Ground state of 20 particles with the Riesz repulsion 1/r² on a prolate spheroid

20 identical classical particles lie on the spheroid ρ² + (z/3)² = 1 (ρ is the distance from the z axis). Each of the 190 pairs adds v = 1/r², with r the straight-line distance. Enclose the lowest energy E₀ over all configurations.

Bounds are rounded outwards (lower ones down, upper ones up). Gaps come from the printed bounds.

The tangent in r² at r = 4.35 gives v ≥ 0.10569 − 0.0027929r² (rounded outwards). All points lie in a ball of squared radius 9, so Σ_pairs r² ≤ 3600, and E₀ ≥ 10.0. A regular 20-gon at ρ = 1 has the distances 0.313, 0.618, 0.908, 1.176, 1.414, 1.618, 1.782, 1.902, 1.975, 2. Unrounded, they give v = 10.2, 2.62, 1.21, 0.724, 0.500, 0.382, 0.315, 0.276, 0.256, 0.250, so E₀ ≤ 333.

The best of 600 numerical descents (point group C2h), with its particles grouped by place on the meridian, and with distances and energies from the unrounded positions:
particles | ρ | z | azimuths φ (°) | nearest r | Σv within
1 | 0.031 | 2.999 | 240 | 1.022 | 0
3 | 0.67 to 0.71 | 2.12 to 2.24 | 0 119 240 | 1.02 to 1.11 | 2.1534
3 | 0.91 to 0.92 | 1.2 to 1.25 | 60 163 316 | 1.21 to 1.28 | 1.2864
1 | 0.966 | 0.775 | 240 | 1.241 | 0
2 | 0.997 | 0.221 | 9 110 | 1.301 | 0.4225
2 | 0.997 | −0.221 | 189 290 | 1.301 | 0.4225
1 | 0.966 | −0.775 | 60 | 1.241 | 0
3 | 0.91 to 0.92 | −1.25 to −1.2 | 136 240 343 | 1.21 to 1.28 | 1.2864
3 | 0.67 to 0.71 | −2.24 to −2.12 | 60 180 299 | 1.02 to 1.11 | 2.1534
1 | 0.031 | −2.999 | 60 | 1.022 | 0
Pairs between rows add 45.9573. The total, verified and rounded up, gives E₀ ≤ 53.69.

Let K(x, x′) = Σ_m K_m(s, s′) cos m(φ − φ′), s being the place on the meridian. If each K_m is a positive semidefinite form in a few functions of s, then Σ_ij K, with i = j included, is a sum of squares. Subtracting it and sharing the one-body terms among the pairs gives E₀ ≥ 190 min [v − 2K(x, x′) + W(x) + W(x′)] with W = −K(x, x)/19. With functions adapted to the trial configuration above, a semidefinite program picks K at sampled positions, and the minimum is then bounded rigorously on small cells that cover all positions. Its dual, the relaxed optimum, is a pair distribution that no configuration need have. The table gives its (uncertified) particle count and mean z in zones cut midway between the rows above, omitting zones with under 0.01 and merging neighbours whose means nearly coincide. Gaps are relative to 20a|v′(a)| = 27.3, with a = 1.21 the median nearest distance.
functions for m = 0, 1, … | relaxed optimum | lower bound | gap | seconds
6 3 | 2.67 at 2.99, 2.46 at 1.82, 0.27 at 1.55, 4.56 at 0.66, 0.04 at 0.1, 0.02 at −0.35, 4.57 at −0.65, 0.31 at −1.55, 2.46 at −1.84, 2.64 at −2.99 | 42.5 | 41% | 6.7
8 5 3 | 1.85 at 2.96, 0.95 at 2.13, 3.86 at 1.57, 3.33 at 0.44, 3.38 at −0.44, 3.83 at −1.57, 0.97 at −2.13, 1.83 at −2.96 | 49.85 | 14% | 6.6
11 8 6 3 1 | 1.16 at 2.99, 3.42 at 2.06, 1.39 at 1.27, 2.24 at 0.79, 1.73 at 0.3, 1.81 at −0.28, 2.29 at −0.79, 1.38 at −1.27, 3.42 at −2.06, 1.16 at −2.99 | 53.17 | 1.9% | 11
13 12 10 8 6 3 1 | 1.01 at 3, 3.02 at 2.19, 3.16 at 1.2, 0.8 at 0.77, 2.35 at 0.15, 1.69 at −0.21, 0.87 at −0.8, 3.07 at −1.2, 3.02 at −2.19, 1.01 at −3 | 53.49 | 0.73% | 22
13 12 12 12 11 8 6 3 | 1.01 at 3, 3.09 at 2.17, 2.95 at 1.21, 0.93 at 0.76, 2.24 at 0.18, 1.82 at −0.22, 0.91 at −0.76, 2.96 at −1.21, 3.08 at −2.17, 1.01 at −3 | 53.51 | 0.66% | 27

Of the best kernel's gap of 0.18 (with shares from unrounded values), 15% is the trial's Σ_ij K, led by m = 1 (7%). Passing from sampled positions to whole cells loses 47%, and the rest is pairs above the minimum.

The number n of particles with |z| < 3 cos(5π/16) ≈ 1.667 is 12 in the trial and 11.81 in the best kernel's relaxed optimum. Once n is fixed, pairs with two, one or no particles there can have separate minima. For n = 12 a new kernel gives 66 × 0.2817 + 96 × 0.2817 + 28 × 0.28169 ≥ 53.52. One more kernel is made for n = 0 to 11 together and one for n = 13 to 20 together (83 s in all), and each n takes the best bound from any kernel, the earlier ones included:
n | E, at least
0 to 6 | 53.70
7 | 53.66
8 | 53.63
9 | 53.59
10 | 53.56
11 | 53.53
12 | 53.52
13 | 53.53
14 | 53.59
15 | 53.65
16 to 20 | 53.71
Bounds above 53.69 rule out all but n = 7 to 15 for a ground state. In all, 53.52 ≤ E₀ ≤ 53.69, a gap of 0.62% against the tangent's 160%.